A particle in a polyiamond of 34 triangles

·· ·· ·· ·· ▲A ▼B ▲C ▼D ▲E ··
·· ▲F ▼G ▲H ▼I ▲J ▼K ▲L ▼M ··
·· ▼N ▲O ▼P ▲Q ▼R ▲S ▼T ▲U ▼V
▼W ▲X ▼Y ▲Z ▼a ▲b ▼c ▲d ▼e ▲f
·· ·· ·· ·· ·· ▼g ·· ▼h ·· ··

These equilateral triangles of side 1 are joined along their common edges. Bound the lowest eigenvalue λ₁ of the continuum −∇² with hard walls. How much must be known about the higher levels?

Bounds are rounded outwards (lower ones down, upper ones up), and the tabulated levels μ are rounded down and Ritz values up. Gaps come from the printed bounds.

The area is 17√3/2, so Faber–Krahn gives λ₁ ≥ 1.234. Along the three lattice directions, chord lengths ℓ are at most (5, 4, 4) in P, Q, R, S, T, a, b and c; (4, 4, 4) in H, I, J, K and L; (5, 4, 3) in O, U, Y, Z, d and e. Each chord costs at least π²/ℓ², |∇ψ|² is 2/3 of the three squared derivatives' sum, and no triangle, listed or not, has a smaller Σ1/ℓ² than the first, so λ₁ ≥ (2π²/3)(1/25 + 1/16 + 1/16) ≥ 1.085.

Crouzeix–Raviart functions are linear on each triangle and match only at edge midpoints. Their lowest level μ obeys μu = 16u − 4s, where s sums u over the other edges of an edge's two triangles. By Collatz–Wielandt, the largest s/u for any positive u on the 41 inner edges bounds μ from below:

edge | u | s | s/u ≤
AB | 19 | 42 + 27 = 69 | 3.632
AI | 42 | 19 + 59 + 74 = 152 | 3.620
BC | 27 | 19 + 25 + 53 = 97 | 3.593
CD | 25 | 27 + 53 + 11 = 91 | 3.640
CK | 53 | 27 + 25 + 78 + 65 = 195 | 3.680
DE | 11 | 25 + 14 = 39 | 3.546
EM | 14 | 11 + 40 = 51 | 3.643
FG | 14 | 12 + 37 = 49 | 3.500
FN | 12 | 14 + 29 = 43 | 3.584
GH | 37 | 14 + 59 + 63 = 136 | 3.676
HI | 59 | 42 + 37 + 63 + 74 = 216 | 3.662
HP | 63 | 37 + 59 + 56 + 78 = 230 | 3.651
IJ | 74 | 42 + 59 + 78 + 93 = 272 | 3.676
JK | 78 | 53 + 74 + 93 + 65 = 285 | 3.654
JR | 93 | 74 + 78 + 93 + 96 = 341 | 3.667
KL | 65 | 53 + 78 + 40 + 68 = 239 | 3.677
LM | 40 | 14 + 65 + 68 = 147 | 3.675
LT | 68 | 65 + 40 + 84 + 61 = 250 | 3.677
NO | 29 | 12 + 56 + 36 = 104 | 3.587
OP | 56 | 63 + 29 + 36 + 78 = 206 | 3.679
OY | 36 | 29 + 56 + 19 + 27 = 131 | 3.639
PQ | 78 | 63 + 56 + 93 + 75 = 287 | 3.680
QR | 93 | 93 + 78 + 75 + 96 = 342 | 3.678
Qa | 75 | 78 + 93 + 44 + 59 = 274 | 3.654
RS | 96 | 93 + 93 + 84 + 83 = 353 | 3.678
ST | 84 | 68 + 96 + 83 + 61 = 308 | 3.667
Sc | 83 | 96 + 84 + 64 + 59 = 303 | 3.651
TU | 61 | 68 + 84 + 28 + 42 = 222 | 3.640
UV | 28 | 61 + 42 = 103 | 3.679
Ue | 42 | 61 + 28 + 42 + 23 = 154 | 3.667
WX | 6 | 19 | 3.167
XY | 19 | 36 + 6 + 27 = 69 | 3.632
YZ | 27 | 36 + 19 + 44 = 99 | 3.667
Za | 44 | 75 + 27 + 59 = 161 | 3.660
ab | 59 | 75 + 44 + 64 + 34 = 217 | 3.678
bc | 64 | 83 + 59 + 34 + 59 = 235 | 3.672
bg | 34 | 59 + 64 = 123 | 3.618
cd | 59 | 83 + 64 + 42 + 28 = 217 | 3.678
de | 42 | 42 + 59 + 28 + 23 = 152 | 3.620
dh | 28 | 59 + 42 = 101 | 3.608
ef | 23 | 42 + 42 = 84 | 3.653

So μ ≥ 16 − 4×287/78 = 50/39, from PQ. Liu's bound 1/λ₁ ≤ 1/μ + (0.1893h)² allows for what such functions miss on triangles of side h. With h = 1 it gives λ₁ ≥ 1.225. From above, take a continuous piecewise linear ψ with these values on the lattice with h = 1/2, where dots lie on the wall:

                     ·   ·   ·   ·   ·
                   ·   5   6   5   3   ·
         ·   ·   ·   8  11  11   8   3   ·
       ·   3   6  11  15  16  13   6   ·
     ·   3   8  13  17  19  17  11   ·   ·   ·
       ·   5  11  16  19  18  14   8   2   ·
 ·   ·   ·   6  11  14  16  14  10   5   ·
   ·   0   2   5   7   9   9   8   5   2   ·
     ·   ·   ·   ·   ·   3   ·   2   ·   ·   ·
                       ·   ·   ·   ·
                         ·       ·

With Σψ² = 5255 and Σψψ′ = 14147 over neighbouring pairs, λ₁ ≤ 32(15765 − 14147)/(15765 + 14147) ≤ 1.731. On finer meshes, the same two methods give:

h | edges | μ | lower | upper | gap/upper | time
1/2 | 184 | 1.499 | 1.479 | 1.721 | 14% | 10 ms
1/4 | 776 | 1.557 | 1.551 | 1.639 | 5.4% | 20 ms
1/8 | 3184 | 1.5793956 | 1.578 | 1.611 | 2.0% | 50 ms
1/16 | 12896 | 1.588 | 1.587 | 1.601 | 0.87% | 0.8 s (also bounding λ₂ to λ₅)

The finest mesh also proves λ₂ ≥ ρ = 3.51. For a normalized trial state u of energy Λ < ρ and a field σ with div σ = −Λu, let η² = ∫|σ − ∇u|². Lehmann–Goerisch gives 1/λ₁ ≤ 1/Λ + ρη²/(Λ²(ρ − Λ)).

degree | triangles | η² | lower | upper Λ | gap/upper | time
2 | 136 | 0.024 | 1.568 | 1.612 | 2.7% | 20 ms
4 | 136 | 0.0059 | 1.587 | 1.598 | 0.69% | 20 ms
2 | 284, graded | 0.00324 | 1.5911 | 1.5971 | 0.38% | 20 ms
4 | 432, graded | 2.8×10⁻⁵ | 1.594225 | 1.594277 | 0.0033% | 60 ms

Keep degree 4 without grading, whose lowest Ritz values are 1.5980, 3.534, 4.046 and 6.378. With n states, ρ must bound level n + 1 and exceed the n-th of these.

n | source of ρ | ρ | λ₁ ≥ | gap/1.5980
1 | two equal discs (Krahn–Szegő) | 2.46 | 1.581 | 1.1%
1 | h = 1/2 | 3.22 | 1.586 | 0.75%
1 | h = 1/4 | 3.42 | 1.586 | 0.75%
1 | h = 1/16 | 3.51 | 1.587 | 0.69%
2 | h = 1/16 | 4.02 | 1.5881 | 0.62%
4 | h = 1/16 | 6.63 | 1.5900 | 0.50%